Two coupled potential curves

(a) A particle on the line with two internal states has H = −d²/dx² + [[V₁, C], [C, V₂]] (ħ²/2m = 1), with V₁ = 4x² + x, V₂ = x² − 6x + 2 and C = x/2. Enclose its lowest energy E₀.
(b) As in (a), with C = 5x.

Bounds are rounded outwards (lower ones down, upper ones up). Gaps and percentages come from the rounded numbers as printed.

(a) Each channel obeys −d²/dx² ≥ W′ − W² with a W of its own. So with Uᵢ = Vᵢ + Wᵢ′ − Wᵢ², H ≥ E if U₁ > E and (U₁ − E)(U₂ − E) ≥ C² everywhere.

Take W₁ = W₂ = 3x/4 − 9/4, and E = −19/3. Then
  U₁ − E = 55x²/16 + 35x/8 + 97/48 = (55/16)(x + 7/11)² + 83/132
  U₂ − E = 7x²/16 − 21x/8 + 193/48
  (U₁ − E)(U₂ − E) − C² = 385x⁴/256 − 455x³/64 + 1141x²/384 + 2359x/192 + 18721/2304 = (x − 3)²[(385/256)(x + 7/11)² + 263/1056] + (1/16)(x + 5/3)² + 11/48
so E₀ ≥ −19/3 > −6.3334.

Take W₁ = −1 and W₂ = x − 3, and E = −152/25. Then
  U₁ − E = 4x² + x + 127/25 = 4(x + 1/8)² + 2007/400
  U₂ − E = 2/25
  (U₁ − E)(U₂ − E) − C² = 7x²/100 + 2x/25 + 254/625 = (7/100)(x + 4/7)² + 1678/4375
so E₀ ≥ −152/25 = −6.08.

Upper bound. Put exp(−a(x − bᵢ)²/2) in channel i, with overlap exp(−a(b₁ − b₂)²/4). For a = 1, b₁ = 3 and b₂ = 3, the channels' energies are 1/2 + 2 + 39 = 83/2 and 1/2 + 1/2 − 7 = −6, and their coupling is 3/2. So E₀ ≤ 71/4 − √((95/4)² + 9/4) = 71/4 − √9061/4 < −6.0473.

So −6.0800 ≤ E₀ ≤ −6.0473, a gap of 3.3% of the height above the lower adiabatic curve's minimum (1.00). Numerically (uncertified) E₀ ≈ −6.04828. On the same scale the lower bounds −6.3334 and −6.0800 miss it by 29% and 3.2%, and the upper by 0.098%.

(b) Take W₁ = W₂ = 3x/4 − 19/8, and E = −87/8. Then
  U₁ − E = 55x²/16 + 73x/16 + 383/64 = (55/16)(x + 73/110)² + 1967/440
  U₂ − E = 7x²/16 − 39x/16 + 511/64
  (U₁ − E)(U₂ − E) − C² = 385x⁴/256 − 817x³/128 − 3101x²/512 + 11183x/512 + 195713/4096 = (x − 7/2)²[(385/256)(x + 1061/770)² + 33353/49280] + (x − 269/128)² + 1559/16384
so E₀ ≥ −87/8 = −10.875.

For a = 1, b₁ = 16/5 and b₂ = 17/5, the channels' energies are 1/2 + 2 + 1104/25 = 2333/50 and 1/2 + 1/2 − 171/25 = −146/25, and their coupling is 33e^(−1/100)/2. So E₀ ≤ 2041/100 − √((105/4)² + 1089e^(−1/50)/4) < −10.5079.

So −10.8750 ≤ E₀ ≤ −10.5079, a gap of 35% of the height above the lower adiabatic curve's minimum (1.05). Numerically (uncertified) E₀ ≈ −10.51710. On the same scale the lower bound misses it by 34%, and the upper by 0.88%.